Barta's bound for the XY model on a 7-site fragment of the face-centred cubic lattice

For 7 spins 1/2, H = Σ (−SᵢˣSⱼˣ − SᵢʸSⱼʸ) over 13 bonds: 1–2, 2–3, 2–4, 2–5, 2–6, 3–4, 3–5, 3–7, 4–6, 4–7, 5–6, 5–7, 6–7. Bound the lowest energy E with total Sᶻ = 1/2, and the step from E to the lowest energy with Sᶻ = 3/2.

Bounds are rounded outwards (lower ones down, upper ones up) unless marked “about”, and the stars' minima are rounded down. Errors and the step's range come from the printed bounds.

Every exchange element is −1/2, though the graph has odd loops, so E ≥ min Hψ/ψ for any ψ > 0 on the 35 configurations with 3 spins down. If a counts antiparallel bonds, ψ = 1 has Hψ/ψ = −0.5a. As a is at most 9 and averages 13×2×3×4/(7×6) = 52/7, −4.5 ≤ E ≤ −3.714.

Take ψ = tᵃ with t = 1.1. Exchanging an antiparallel bond's spins adds −½t^(the change in a) to the diagonal energy. The worst configuration at each a:
a | configurations | down spins of the worst | Hψ/ψ
9 | 8 | {2,4,5} | −½(3 + 2t⁻¹ + 4t⁻²) ≥ −4.062
8 | 7 | {3,4,5} | −½(t + 3 + 2t⁻¹ + 2t⁻²) ≥ −3.786
7 | 12 | {2,3,4} | −½(4t² + 2t + 1) ≥ −4.020
6 | 8 | {3,4,7} | −½(2t³ + 4t²) ≥ −3.751
So E ≥ −4.062. Raising t worsens the row a = 7, and lowering it a = 9. Numerically, those values of a hold 27% and 35% of the true state's weight.

For comparison, a star of d bonds with Sᶻ = m has its lowest level at −Δ/4 − ½√((d+1)²/4 + (Δ² − 1)m²) if |m| ≤ (d − 1)/2, where Δ = 0 is the zz coupling. Its polarized states, at Δd/4, lie higher. H is half the sum of the stars of 1, 4 and 5 bonds around every site, with the minima −2/4, −½√(2.5² − 1×0.5²) and −6/4, so E ≥ ½(−0.5 − 5×1.225 − 1.5) = −4.0625.

The eigenvector certifies −3.81356 ≤ E ≤ −3.81355. Barta's and Rayleigh's bounds, each optimized, with parameters counted after symmetry and errors relative to that upper end:
  tᵃ (1 parameter): −4.045 (6.1%) and −3.783 (0.80%)
  a factor per bond and site (7 parameters): −3.826 (0.33%) and −3.81347 (0.0021%)
  + pairs at distance 2 (7 parameters): −3.826 (0.33%) and −3.81347 (0.0021%)
  + all pairs (7 parameters): −3.826 (0.33%) and −3.81347 (0.0021%)
Rayleigh's best t is about 1.125, and at its unrounded value Barta's bound is about −4.2.

With 2 spins down, such functions give [−3.2962, −3.29619]. So by them alone the step lies between −3.2962 + 3.81347 = 0.51727 and −3.29619 + 3.826 = 0.52981. That sector's eigenvector certifies [−3.29620, −3.29619], and the two eigenvectors narrow the difference to [0.51735, 0.51737].